Orientation of bismuthine in 500 kV/cm

Treat bismuthine (SMILES [BiH3]) as a rigid symmetric top with B = 78.61 GHz. A static field of 500 kV/cm acts on its dipole of 1.2 D (B3LYP/def2-TZVPPD). The coupling is 0.5034 GHz per D·kV/cm. In units of B, rounded, with constants dropped and nuclear spin ignored,

H = J² − 3.84 cos θ,

where θ is the angle between axis and field. The angular momentum J has projection M = 0 on the field and K = 2 on the axis. Bound the lowest energy E in this sector, and its ⟨cos θ⟩. All claims are about this model, not about experiment.

Bounds, including derived ones and the tabulated min U and max U, are rounded outwards (lower ones down, upper ones up). Slacks come from the printed numbers.

Put c = cos θ and write the state's θ dependence as (1 − c²)f(c). Then H takes f to −(1 − c²)f″ + 6cf′ + (6 − 3.84c)f. Dropping the derivatives gives E ≥ 2.16, from c = 1. The field-free state f = 1 has ⟨c⟩ = 0 and ⟨c²⟩ = 1/7, so E ≤ 6.0000.

For f = exp(∫W dc) the local energy is

U = 6 − 3.84c + 6cW − (1 − c²)(W′ + W²),

and Barta's inequalities put E between its least and greatest values on [−1, 1]. The least is concave in W, so finding a good polynomial W is a convex problem.

W = 0.62 gives U = 5.6156 − 0.12c + 0.3844c², with minimum 5.6062 at c = 0.16.

W = 0.6294 − 0.0475c gives U ≈ 5.651356 − 0.003807c + 0.061388c² − 0.059793c³ + 0.002256c⁴, with minima 5.65129 at c = 0.03 and 5.65140 at c = 1.

W = 0.631087 − 0.05534c + 0.0078c² gives U ≈ 5.6570692 + 0.0007707c − 0.0020167c² − 0.0065854c³ + 0.0128466c⁴ − 0.0008633c⁵ + 6.08×10⁻⁵ c⁶, with minima 5.656902 at c = −0.23 and 5.656904 at c = 0.5.

In the table, Ritz's upper bound uses a polynomial f of one degree more than W. Degree 25 gives E ≤ 5.65720916, which is 0.343 below the field-free state's energy. Slack is the distance from min U up to that bound, relative to 0.343. The moments are those of the dual optimum, an uncertified distribution on the lowest points of U.

degree of W | min U | slack | max U | Ritz | ⟨c⟩ | ⟨c²⟩ | time
0 | 5.606 | 15% | 6.12 | 5.668 | 0.197 | 0.039 | 30 ms
1 | 5.6512 | 1.8% | 5.78 | 5.657303 | 0.178 | 0.148 | 60 ms
2 | 5.65690 | 0.090% | 5.675 | 5.65720952 | 0.175 | 0.161 | 70 ms
3 | 5.657167 | 0.012% | 5.6613 | 5.65720916 | 0.175 | 0.162 | 100 ms
5 | 5.65720878 | 0.00011% | 5.65733 | 5.65720916 | 0.174 | 0.162 | 200 ms

The state of degree 25 has ⟨c⟩ = 0.174 and ⟨c²⟩ = 0.162. Altogether 5.65720878 ≤ E ≤ 5.65720916, or about 444.7 GHz for bismuthine. Ritz's bound is at least as close as Barta's in every row. The constant W = 3.84/6 would make U flat, and the bound exact, if the cos²θ coupling were W² ≈ 0.410 in place of 0.

E is concave in the coupling x = 3.84 of cos θ, with slope −⟨cos θ⟩. Lower bounds on either side (each from its own W), with the Ritz bound at x (rounded up), therefore enclose the slope. W of degree 0 gives E ≥ 5.78 at x = 2.84 and E ≥ 5.38 at 4.84, so (5.78 − 5.66)/1 ≤ ⟨cos θ⟩ ≤ (5.66 − 5.38)/1, or 0.12 ≤ ⟨cos θ⟩ ≤ 0.28. W of degree 1 gives E ≥ 5.807 at x = 2.84 and E ≥ 5.452 at 4.84, so (5.807 − 5.658)/1 ≤ ⟨cos θ⟩ ≤ (5.658 − 5.452)/1, or 0.149 ≤ ⟨cos θ⟩ ≤ 0.206. W of degree 5 gives E ≥ 5.6589513 at x = 3.83 and E ≥ 5.655462 at 3.85, so (5.6589513 − 5.6572092)/0.01 ≤ ⟨cos θ⟩ ≤ (5.6572092 − 5.655462)/0.01, or 0.17421 ≤ ⟨cos θ⟩ ≤ 0.17472. The mean dipole of bismuthine along the field is between 0.20905 and 0.20967 D.

Gaps and ratios use the printed bounds unless stated. Intermediate decimals and uncertified values are each rounded from full precision. The final lower bound is the table's at degree 5.